Rydberg blockade on a 27-site patch of the honeycomb lattice, at detuning Δ = 0

27 atoms sit on a triangular grid of spacing 1 (dots are empty):
 1   .   .   .
   2   3   .   .
 4   .   5   6
   7   8   .   9
10   .  11  12
  13  14   .  15
16   .  17  18
  19  20   .  21
22   .  23  24
  25  26   .   .
27   .   .   .
A radius of 1.9 blockades 86 pairs. No such pair may be doubly excited. In units of half the Rabi frequency, H = −Σ σˣᵢ − Δk on the allowed configurations, where k counts excited atoms and Δ = 0. Bound the lowest energy E₀.

Bounds, including those on Hψ/ψ, ⟨k⟩ and the cliques' levels, are rounded outwards (lower ones down, upper ones up). Widths come from the printed bounds.

Keeping the blockade only inside the cliques {1,2,3,4}, {5,7,8,11}, {6,9,12}, {10,13,14,16}, {15,17,18,21}, {19,22,25}, {20,23,24,26}, {27} enlarges the space, which can only lower the energy. Each clique is then a superatom whose drive grows as √size, with lowest level −√4 = −2, −√3 > −1.733 and −√1 = −1, so E₀ ≥ −5×2 − 2×1.733 − 1 = −14.466.

Off-diagonal elements are ≤ 0, so E₀ ≥ min Hψ/ψ for any ψ > 0 (Barta). The N(k) configurations with k excitations leave at most F(k) atoms free to be excited. Take ψ = 0.54ᵏ. Then Hψ/ψ (last column) is lowest for an excited set that leaves the most free:
k | N | such a set | its free atoms | F | −k/0.54 − 0.54F ≥
0 | 1 | {} | {1…27} | 27 | −14.58
1 | 27 | {1} | {5…27} | 23 | −14.28
2 | 265 | {1,27} | {5…21,23,24} | 19 | −13.97
3 | 1192 | {1,6,7} | {14…27} | 14 | −13.12
4 | 2564 | {1,5,10,12} | {17,19…27} | 10 | −12.81
5 | 2503 | {1,6,7,14,15} | {19,22…27} | 7 | −13.04
6 | 940 | {1,6,7,14,15,24} | {19,22,25,27} | 4 | −13.28
7 | 96 | {1,6,7,14,15,19,24} | {27} | 1 | −13.51
8 | 1 | {1,6,7,14,15,19,24,27} | {} | 0 | −14.82
So this ψ gives E₀ ≥ −14.82. From above, ψ = 0.45ᵏ weights the rows by N×0.2025ᵏ, mostly k = 0 (3.1%), k = 1 (16.8%), k = 2 (33.5%), k = 3 (30.5%), k = 4 (13.3%) and k = 5 (2.6%). The unrounded weights give ⟨k⟩ ≥ 2.427, so E₀ ≤ −(2/0.45)⟨k⟩ ≤ −10.78.

Now let ψ be any function of k. Barta gives E₀ ≥ −13.26 if every ratio r(k) = ψ(k+1)/ψ(k) has F(k)r(k) ≤ 13.26 − k/r(k−1). Rounding each down:
  r(0) = 13.26/27 → 0.4911
  r(1) = (13.26 − 1/0.4911)/23 → 0.4879
  r(2) = (13.26 − 2/0.4879)/19 → 0.4821
  r(3) = (13.26 − 3/0.4821)/14 → 0.5026
  r(4) = (13.26 − 4/0.5026)/10 → 0.5301
  r(5) = (13.26 − 5/0.5301)/7 → 0.5468
  r(6) = (13.26 − 6/0.5468)/4 → 0.5717
  r(7) = (13.26 − 7/0.5717)/1 → 1.0158
and finally 13.26 − 8/1.0158 ≈ 5.4 ≥ 0. This is a tridiagonal eigenproblem with squared off-diagonals (k+1)F(k) = 27, 46, 57, 56, 50, 42, 28, 8. Rayleigh's upper bound replaces F(k) by its mean (k+1)N(k+1)/N(k), giving 27, 2²×265/27 ≈ 39.3, 3²×1192/265 ≈ 40.5, 4²×2564/1192 ≈ 34.4, 5²×2503/2564 ≈ 24.4, 6²×940/2503 ≈ 13.5, 7²×96/940 ≈ 5.00, 8²×1/96 ≈ 0.667.

Or each excited atom brings its own factor:
atoms | neighbours | factor | true occupation ≈
1, 27 | 1: {2,3,4} | 0.56 | 0.23
2, 25 | 2: {1,3,4,5,7} | 0.56 | 0.10
6, 24 | 6: {3,5,8,9,12} | 0.65 | 0.15
9, 21 | 9: {5,6,11,12,15} | 0.54 | 0.12
3, 26 | 3: {1,2,4,5,6,8} | 0.39 | 0.06
4, 22 | 4: {1,2,3,7,8,10} | 0.47 | 0.06
10, 16 | 10: {4,7,8,13,14,16} | 0.46 | 0.11
15 | 15: {9,11,12,17,18,21} | 0.48 | 0.10
5, 23 | 5: {2,3,6,7,8,9,11} | 0.5 | 0.07
7, 19 | 7: {2,4,5,8,10,11,13} | 0.62 | 0.10
12, 18 | 12: {6,8,9,11,14,15,18} | 0.54 | 0.07
13 | 13: {7,10,11,14,16,17,19} | 0.54 | 0.08
8, 20 | 8: {3…7,10,11,12,14} | 0.43 | 0.05
11, 17 | 11: {5,7,8,9,12,13,14,15,17} | 0.43 | 0.06
14 | 14: {8,10,11,12,13,16,17,18,20} | 0.54 | 0.06
Of the 7589 configurations, none is worse than the first of these three:
  {3,7,9,14,19,21,26} excited, none free: −2/0.39 − 2/0.62 − 3/0.54 ≥ −13.910
  none excited, all free: −4×0.56 − 2×0.39 − 2×0.47 − 2×0.5 − 2×0.65 − 2×0.62 − 4×0.43 − 6×0.54 − 2×0.46 − 0.48 ≥ −13.860
  {3,7,12,16,17,24,25} excited, none free: −1/0.39 − 1/0.62 − 1/0.54 − 1/0.46 − 1/0.43 − 1/0.65 − 1/0.56 ≥ −13.853
So E₀ ≥ −13.910, against −14.82 with one factor.

Barta's and Rayleigh's bounds, each optimized separately, with parameters counted after symmetry and widths relative to the 10.9989 that driving provably gains:
  ψ(k), from the two tridiagonal eigenvalues (8 parameters): [−13.2558, −10.8147], 22%
  a factor per excited atom (15 parameters): [−13.8379, −10.9346], 26%
  × a function of k (22 parameters, 0.2 s): [−12.7230, −10.9493], 16%
  × a factor per free atom (36 parameters, 0.4 s): [−11.3009, −10.9956], 2.8%
  × pair factors at distance 2 in the blockade graph (92 parameters, 9 s): [−11.1508, −10.9968], 1.4%
  eigenvector (all 7589 configurations): [−10.9990, −10.9989]

Elsewhere ψ(k) gives [−5.58, −5.07] at Δ = −4, [−22.14, −17.71] at Δ = 2 and [−160.41, −160.03] at Δ = 20. For large Δ the ends approach −8Δ − 8/Δ and −8Δ − 0.667/Δ.